Sturmian bounds for H₆⁵⁺ as a piece of the square lattice

Nuclei 1–6, each of charge 1, are fixed in the xy plane at (0,2), (1,0), (1,1), (1,2), (2,2) and (3,2), in units of 1.2. An electron in ℝ³, at distances r₁, …, r₆ from them, has H = −½Δ − 1/r₁ − … − 1/r₆ in atomic units. We enclose its ground energy E.

Bounds are rounded outwards (lower ones down, upper ones up), and the ratios Mv/v up for E's lower bound and down for its upper one. Gaps and percentages of −E come from the printed bounds.

The point group is Cs, and no two sites are equivalent. The table gives the distances Rᵢⱼ, the potential of the other charges Zⱼ, and ⟨H⟩ (rounded up) in each nucleus's own 1s orbital. Distances, overlaps and matrices are shown rounded, but used unrounded.
site | to 1 | to 2 | to 3 | to 4 | to 5 | to 6 | Σ Zⱼ/Rᵢⱼ | 1s energy
1 | 0 | 2.68 | 1.70 | 1.2 | 2.4 | 3.6 | 2.49 | −2.75
2 | 2.68 | 0 | 1.2 | 2.4 | 2.68 | 3.39 | 2.29 | −2.59
3 | 1.70 | 1.2 | 0 | 1.2 | 1.70 | 2.68 | 3.22 | −3.27
4 | 1.2 | 2.4 | 1.2 | 0 | 1.2 | 2.4 | 3.33 | −3.31
5 | 2.4 | 2.68 | 1.70 | 1.2 | 0 | 1.2 | 3.05 | −3.14
6 | 3.6 | 3.39 | 2.68 | 2.4 | 1.2 | 0 | 2.20 | −2.50
Site 4 gives E ≤ −3.31, and merging all 6 units of charge gives E ≥ −18.

In the inner product of −½Δ + k²/2, k/rᵢ = Σₙ Pᵢₙ/n, where Pᵢₙ projects on the n² Sturmians of shell n about site i (hydrogen orbitals, all with exponent k). So H ≥ −k²/2 exactly when K = Σ ZᵢPᵢₙ/n is at most k (Birman–Schwinger). Past shell N, replacing 1/n by 1/(N+1) raises K and gives a lower bound on E, while replacing it by 0 gives an upper bound. As Σₙ Pᵢₙ = 1, either leaves a finite matrix.

For N = 1, K ≤ 3 + ½Σ ZᵢPᵢ₁, and that sum's nonzero eigenvalues are those of Mᵢⱼ = S(Rᵢⱼ)Zⱼ, with the overlap S(R) = (1+kR)e^(−kR). For a positive v, the top one lies between the least and greatest (Mv)ᵢ/vᵢ (Collatz–Wielandt). At k = 3.6, S(1.2) = 0.071, S(1.70) = 0.016, S(2.4) = 0.0017, S(2.68) = 0.00068 and the rest are under 0.0005. Here are M and a v:
M | 1 | 2 | 3 | 4 | 5 | 6 | v | Mv/v
1 | 1 | 0.001 | 0.016 | 0.071 | 0.002 | <0.001 | 2 | 1.124
2 | 0.001 | 1 | 0.071 | 0.002 | 0.001 | <0.001 | 1 | 1.150
3 | 0.016 | 0.071 | 1 | 0.071 | 0.016 | 0.001 | 2 | 1.174
4 | 0.071 | 0.002 | 0.071 | 1 | 0.071 | 0.002 | 3 | 1.143
5 | 0.002 | 0.001 | 0.016 | 0.071 | 1 | 0.071 | 2 | 1.160
6 | <0.001 | <0.001 | 0.001 | 0.002 | 0.071 | 1 | 1 | 1.149
So K ≤ 3 + 1.174/2 ≤ 3.6, and E ≥ −6.48.
For the upper bound, K ≥ Σ ZᵢPᵢ₁. At k = 1.85, S(1.2) = 0.350, S(1.70) = 0.179, S(2.4) = 0.064, S(2.68) = 0.042, S(3.39) = 0.014 and S(3.6) = 0.0098. Here are M and a v:
M | 1 | 2 | 3 | 4 | 5 | 6 | v | Mv/v
1 | 1 | 0.042 | 0.179 | 0.350 | 0.064 | 0.010 | 6 | 1.978
2 | 0.042 | 1 | 0.350 | 0.064 | 0.042 | 0.014 | 5 | 1.885
3 | 0.179 | 0.350 | 1 | 0.350 | 0.179 | 0.042 | 9 | 1.880
4 | 0.350 | 0.064 | 0.350 | 1 | 0.350 | 0.064 | 10 | 1.862
5 | 0.064 | 0.042 | 0.179 | 0.350 | 1 | 0.350 | 8 | 1.887
6 | 0.010 | 0.014 | 0.042 | 0.064 | 0.350 | 1 | 4 | 1.985
So K reaches 1.862 ≥ 1.85, and E ≤ −1.71125.

More shells, with k tuned, give these bounds in interval arithmetic. Only functions invariant under Cs are needed, as the ground state is positive.
N | functions | tail 6/(N+1) | lower | upper | gap/(−E) | time
1 | 6 | 3 | −6.40 | −1.75 | 122% | 60 ms
2 | 24 | 2 | −4.39 | −2.61 | 47% | 50 ms
3 | 60 | 3/2 | −3.97 | −3.25 | 19% | 40 ms
4 | 120 | 6/5 | −3.87 | −3.60 | 7.1% | 50 ms
6 | 336 | 6/7 | −3.830 | −3.785 | 1.2% | 0.2 s
8 | 720 | 2/3 | −3.823 | −3.806 | 0.45% | 0.8 s
11 | 1716 | 1/2 | −3.8189 | −3.8126 | 0.17% | 4.2 s
From N = 6 to 11 the gap falls like N^−3.2. The upper bound passes site 4's −3.31 by N = 4. An uncertified Ritz calculation in 294 Gaussians gives −3.8166.

A cut only misprices the weight beyond it. Here, uncertified, are the N = 11 trial state's weights ⟨Pᵢₙ⟩ in percent, the Gaussians' ⟨1/rᵢ⟩ = −∂E/∂Zᵢ, and the same derivative of the N = 2 lower bound.
site | n=1 | 2 | 3 | 4 | 5 | 6 | n>6 | ⟨1/rᵢ⟩ | at N=2
1 | 8.4 | 24.4 | 36.6 | 21.9 | 5.0 | 1.4 | 2.3 | 0.698 | 1.01
2 | 3.1 | 12.1 | 27.4 | 31.0 | 17.0 | 4.5 | 4.9 | 0.540 | 0.850
3 | 32.9 | 36.9 | 23.1 | 4.5 | 1.3 | 0.4 | 0.9 | 1.07 | 1.32
4 | 43.4 | 38.5 | 14.0 | 2.1 | 1.2 | 0.3 | 0.5 | 1.20 | 1.56
5 | 20.5 | 31.3 | 31.3 | 12.6 | 2.2 | 0.8 | 1.3 | 0.887 | 1.16
6 | 1.6 | 7.3 | 19.7 | 29.4 | 24.3 | 10.3 | 7.4 | 0.467 | 0.818
So ⟨−½Δ⟩ ≈ −3.817 + 0.698 + 0.540 + 1.07 + 1.20 + 0.887 + 0.467 ≈ 1.0. Cutting only some sites from 8 shells to 2 drops the lower bound from −3.823 to −4.005 for {6} (4.8% of −E), −3.960 for {2} (3.6%), −3.891 for {1} (1.8%), −3.860 for {5} (0.97%), −3.841 for {3} (0.47%) and −3.834 for {4} (0.29%).

Changing the charge of {4}, at N = 8:
charge | E
0.25 | [−3.058, −3.043]
0.5 | [−3.286, −3.272]
0.75 | [−3.539, −3.524]
1 | [−3.823, −3.806]
1.25 | [−4.144, −4.121]
1.5 | [−4.511, −4.477]
E is concave in it, with slope −⟨1/r₄⟩. So the chords from 1 to 0.75 and 1.25 prove 1.0 ≤ ⟨1/r₄⟩ ≤ 1.36.